Positive operators on two qubits: is (A + B)² ≥ A²?

X, Y, Z are Pauli matrices, and a string is a product of them. Show that A and B are nonnegative, and decide whether (A + B)² ≥ A², as it would be for numbers.
  (a) A = 7 + Z₁ + 4Z₁X₂ + 2Y₁Y₂; B = 6 − 3X₂ − 2X₁X₂ − 2Z₁Z₂
  (b) A = 5 + 3Z₁ + Z₁X₂ − 2Y₁Y₂; B = 6 − X₂ + 4X₁X₂ + Z₁Z₂
  (c) A = 7 − 4Z₁ − 2Z₁X₂ + 3Y₁Y₂; B = 7 + 4X₂ − 2X₁X₂ + 3Z₁Z₂
  (d) A = 5 − 3Z₁ − Z₁X₂ − Y₁Y₂; B = 7 − 3X₂ + 3X₁X₂ + 2Z₁Z₂

Bounds are rounded outwards (lower ones down, upper ones up).

(a) A sum Σ aP of mutually anticommuting strings squares to Σ a², so it is at least −√(Σ a²). Splitting the terms into such groups,
  Z₁ + 2Y₁Y₂ ≥ −√(1 + 4) = −√5
  4Z₁X₂ ≥ −4
and A ≥ 3 − √5 ≥ 0.76. Likewise
  −3X₂ − 2Z₁Z₂ ≥ −√(9 + 4) = −√13
  −2X₁X₂ ≥ −2
and B ≥ 4 − √13 ≥ 0.39. If A and B commuted, that would settle it. But AB − BA = −4iY₁X₂ − 16iY₁ + 16iY₂ + 12iY₁Z₂.

Anticommuting pairs drop out of the symmetric product: AB + BA = 84 + 42Z₁X₂ − 4Z₂ − 12Z₁ − 20Z₁Z₂ − 20X₁X₂ + 24Y₁Y₂ − 42X₂, and B² = 53 + 12X₁ − 36X₂ − 8Y₁Y₂ − 24X₁X₂ − 24Z₁Z₂. The question is whether M = (A + B)² − A² = AB + BA + B² = 137 + 2H is nonnegative, where H = 21Z₁X₂ − 2Z₂ − 6Z₁ − 22Z₁Z₂ − 22X₁X₂ + 8Y₁Y₂ − 39X₂ + 6X₁.

Take the state (unnormalized, with Z = 1 on ↑):
  4|↑↑⟩ + |↑↓⟩ + 3|↓↑⟩ + 5|↓↓⟩ on sites 1 and 2, with ⟨X₁⟩ = 2/3, ⟨Z₁⟩ = −1/3, ⟨X₂⟩ = 38/51, ⟨Z₂⟩ = −1/51, ⟨X₁X₂⟩ = 46/51, ⟨Y₁Y₂⟩ = −2/3, ⟨Z₁X₂⟩ = −22/51, ⟨Z₁Z₂⟩ = 31/51
This gives ⟨H⟩ = 21·(−22/51) − 2·(−1/51) − 6·(−1/3) − 22·(31/51) − 22·(46/51) + 8·(−2/3) − 39·(38/51) + 6·(2/3) = −3602/51 ≤ −70.6274. Then ⟨M⟩ = 137 + 2·(−3602/51) = −217/51 ≤ −4.2549, so the inequality is false. M's least eigenvalue (uncertified) is about −4.469.

(b) Grouping the terms,
  3Z₁ − 2Y₁Y₂ ≥ −√(9 + 4) = −√13
  Z₁X₂ ≥ −1
and A ≥ 4 − √13 ≥ 0.39. Likewise
  −X₂ + Z₁Z₂ ≥ −√(1 + 1) = −√2
  4X₁X₂ ≥ −4
and B ≥ 2 − √2 ≥ 0.58. But AB − BA = 24iY₁X₂ + 8iY₁ − 2iY₂ − 4iY₁Z₂.

Now AB + BA = 60 + 6Z₁X₂ + 6Z₂ + 34Z₁ + 26Z₁Z₂ + 44X₁X₂ − 24Y₁Y₂ − 10X₂, and B² = 54 − 8X₁ − 12X₂ − 8Y₁Y₂ + 48X₁X₂ + 12Z₁Z₂. The question is whether M = AB + BA + B² = 114 + 2H is nonnegative, where H = 3Z₁X₂ + 3Z₂ + 17Z₁ + 19Z₁Z₂ + 46X₁X₂ − 16Y₁Y₂ − 11X₂ − 4X₁.

Take the state:
  2|↑↑⟩ + 3|↑↓⟩ − 5|↓↑⟩ − 3|↓↓⟩ on sites 1 and 2, with ⟨X₁⟩ = −38/47, ⟨Z₁⟩ = ⟨Z₁Z₂⟩ = −21/47, ⟨X₂⟩ = 42/47, ⟨Z₂⟩ = 11/47, ⟨X₁X₂⟩ = −42/47, ⟨Y₁Y₂⟩ = ⟨Z₁X₂⟩ = −18/47
This gives ⟨H⟩ = 3·(−18/47) + 3·(11/47) + 17·(−21/47) + 19·(−21/47) + 46·(−42/47) − 16·(−18/47) − 11·(42/47) − 4·(−38/47) = −2731/47 ≤ −58.1063. Then ⟨M⟩ = 114 + 2·(−2731/47) = −104/47 ≤ −2.2127, so the inequality is false. M's least eigenvalue is about −2.386.

(c) Grouping the terms,
  −4Z₁ + 3Y₁Y₂ ≥ −√(16 + 9) = −5
  −2Z₁X₂ ≥ −2
and A ≥ 0. Likewise
  4X₂ + 3Z₁Z₂ ≥ −√(16 + 9) = −5
  −2X₁X₂ ≥ −2
and B ≥ 0. But AB − BA = 16iY₁X₂ + 8iY₁ + 12iY₂ − 24iY₁Z₂.

Now AB + BA = 98 − 60Z₁X₂ − 24Z₂ − 72Z₁ + 54Z₁Z₂ − 46X₁X₂ + 42Y₁Y₂ + 56X₂, and B² = 78 − 16X₁ + 56X₂ + 12Y₁Y₂ − 28X₁X₂ + 42Z₁Z₂. The question is whether M = AB + BA + B² = 176 + 2H is nonnegative, where H = −30Z₁X₂ − 12Z₂ − 36Z₁ + 48Z₁Z₂ − 37X₁X₂ + 27Y₁Y₂ + 56X₂ − 8X₁.

Take the state:
  2|↑↑⟩ − 4|↑↓⟩ − 3|↓↑⟩ + 2|↓↓⟩ on sites 1 and 2, with ⟨X₁⟩ = ⟨X₂⟩ = −28/33, ⟨Z₁⟩ = 7/33, ⟨Z₂⟩ = −7/33, ⟨X₁X₂⟩ = 32/33, ⟨Y₁Y₂⟩ = 16/33, ⟨Z₁X₂⟩ = −4/33, ⟨Z₁Z₂⟩ = −17/33
This gives ⟨H⟩ = −30·(−4/33) − 12·(−7/33) − 36·(7/33) + 48·(−17/33) − 37·(32/33) + 27·(16/33) + 56·(−28/33) − 8·(−28/33) = −2960/33 ≤ −89.6969. Then ⟨M⟩ = 176 + 2·(−2960/33) = −112/33 ≤ −3.3939, so the inequality is false. M's least eigenvalue is about −3.959.

(d) Grouping the terms,
  −3Z₁ − Y₁Y₂ ≥ −√(9 + 1) = −√10
  −Z₁X₂ ≥ −1
and A ≥ 4 − √10 ≥ 0.83. Likewise
  −3X₂ + 2Z₁Z₂ ≥ −√(9 + 4) = −√13
  3X₁X₂ ≥ −3
and B ≥ 4 − √13 ≥ 0.39. But AB − BA = −18iY₁X₂ − 6iY₁ + 4iY₂ − 6iY₁Z₂.

Now AB + BA = 70 + 4Z₁X₂ − 12Z₂ − 36Z₁ + 26Z₁Z₂ + 34X₁X₂ − 14Y₁Y₂ − 30X₂, and B² = 71 − 18X₁ − 42X₂ − 12Y₁Y₂ + 42X₁X₂ + 28Z₁Z₂. The question is whether M = AB + BA + B² = 141 + 2H is nonnegative, where H = 2Z₁X₂ − 6Z₂ − 18Z₁ + 27Z₁Z₂ + 38X₁X₂ − 13Y₁Y₂ − 36X₂ − 9X₁.

Take the state:
  3|↑↑⟩ + 5|↑↓⟩ − 3|↓↑⟩ − 2|↓↓⟩ on sites 1 and 2, with ⟨X₁⟩ = −38/47, ⟨Z₁⟩ = 21/47, ⟨X₂⟩ = 42/47, ⟨Z₂⟩ = −11/47, ⟨X₁X₂⟩ = −42/47, ⟨Y₁Y₂⟩ = −18/47, ⟨Z₁X₂⟩ = 18/47, ⟨Z₁Z₂⟩ = −21/47
This gives ⟨H⟩ = 2·(18/47) − 6·(−11/47) − 18·(21/47) + 27·(−21/47) + 38·(−42/47) − 13·(−18/47) − 36·(42/47) − 9·(−38/47) = −3375/47 ≤ −71.8085. Then ⟨M⟩ = 141 + 2·(−3375/47) = −123/47 ≤ −2.6170, so the inequality is false. M's least eigenvalue is about −2.906.